Delsarte–Yudin and Cohn–Woo three-point bounds for 29 axes on ℝP⁸ with the frame potential (1 − r²)³

N = 29 undirected axes in ℝ⁹ act as classical particles. Two at an angle θ have the distance r = sin θ. The energy E sums (1 − r²)³ over all 406 pairs, and E₀ is its minimum.

Bounds are rounded outwards (lower ones down, upper ones up). The percentages that pairs and triples leave or close come from the printed bounds.

With t = cos²θ, a pair has f(t) = t³. The zonal polynomials of ℝP⁸ are P₁ = (9t − 1)/8, P₂ = (143t² − 66t + 3)/80, P₃ = (221t³ − 195t² + 39t − 1)/64, P₄ = (969t⁴ − 1292t³ + 510t² − 60t + 1)/128, … By the addition theorem, each structure factor S_k = 1 + (2/29) Σ_pairs P_k(t) is a sum of squares. For h = Σ c_k P_k,
E = 420.5 c₀ − 14.5 h(1) + Σ_pairs (f − h) + 14.5 Σ_(k≥1) c_k S_k,
so E₀ ≥ 420.5 c₀ − 14.5 h(1) if h ≤ f and c₁, c₂, … ≥ 0.

Where should h touch f? The uniform moments are ⟨t^j⟩ = 1/9, 1/33, … If S₁ to S_m vanished, a particle's 28 partners would have Σ t^j = 29⟨t^j⟩ − 1 = 20/9, −4/33, … up to j = m. Rule m, the Gauss or Radau quadrature for these sums, puts w partners at each root t of a polynomial. As f's derivatives are nonnegative, its Hermite interpolant there is an h ≤ f. Each has c_k ≥ 0, and proves E₀ ≥ 14.5 Σ w f. The last column is the rule's own 1 + Σ w P_(m+1)(t), which no real configuration can make negative. All entries are calculated from the unrounded t and w.
m | polynomial | t (w) | f(t) | lower bound | S_(m+1)
1 | 63t − 5 | 0.079 (28) | 0.0004999 | 0.2029 | 0.53
At m = 2, the rule has a root outside (0, 1). Rule 1 has S₃ = 1.4, S₄ = 0.75, S₅ = 1.1, S₆ = 0.97, S₇ = 0.99, and nothing negative up to k = 12, so by duality those degrees add nothing.

The tangent at t = 0.08 is, to 6 decimals,
h = 0.000512 + 0.0192(t − 0.08)
= −0.001024 + 0.0192t
= 0.001109 + 0.017067 P₁.
Here f − h = (t − 0.08)² f⁽²⁾(ξ)/2 ≥ 0, h(1) = 0.018176 and E₀ ≥ 0.202.

Rule 1 needs equiangular axes with Σ_z (x·z)(z·y) = (29/9) x·y. Among the 27 triangles on a pair, positive minus negative products of cosines would number (11/9)/√t = 4.3385, so 15.669 would be positive, which isn't an integer. About one particle, each of its partners would see others at azimuthal cosines 0.22 (×15.669), −0.392 (×11.331), so (from the unrounded values) their structure factors on S⁷ would start 0, 0, 0.69, 0.49, 1.49, 1.42.

For three distinct particles x, y, z let u = x·y, v = x·z, p = y·z − uv and q = (1 − u²)(1 − v²). The zonal polynomials of the azimuths about x become Q₀ = 1, Q₁ = p, Q₂ = (8p² − q)/7, Q₃ = (10p³ − 3pq)/7, Q₄ = (40p⁴ − 20p²q + q²)/21, Q₅ = (56p⁵ − 40p³q + 5pq²)/21, … Averaged over triples, for i, j of the parity of k, M_k[i, j] = 27⟨u^i v^j Q_k⟩ + ⟨u^(i+j) (1 − u²)^k⟩ is positive semidefinite, by the same addition theorem, and the Gram determinant requires q ≥ p². A semidefinite program adds this up to total degree D, and interval arithmetic verifies its bound.
D | moments | nearest shells t (w) with w > 0.06, uncertified | lower bound | seconds
8 | 14 | 0.08 (28) | no gain | 0.3
12 | 33 | 0.08 (28) | no gain | 0.2
16 | 63 | 0.08 (28) | no gain | 2.7
20 | 107 | 0.08 (28) | no gain | 3.1

The best of 1000 numerical descents has, numerically, 10 kinds of site, with t from 0.033 to 0.155. Its verified energy gives 0.2029 ≤ E₀ ≤ 0.2779. Pairs alone leave 27% of the upper bound. Triples close 0% of that at D = 8, 0% at D = 12, 0% at D = 16 and 0% at D = 20, leaving 27%.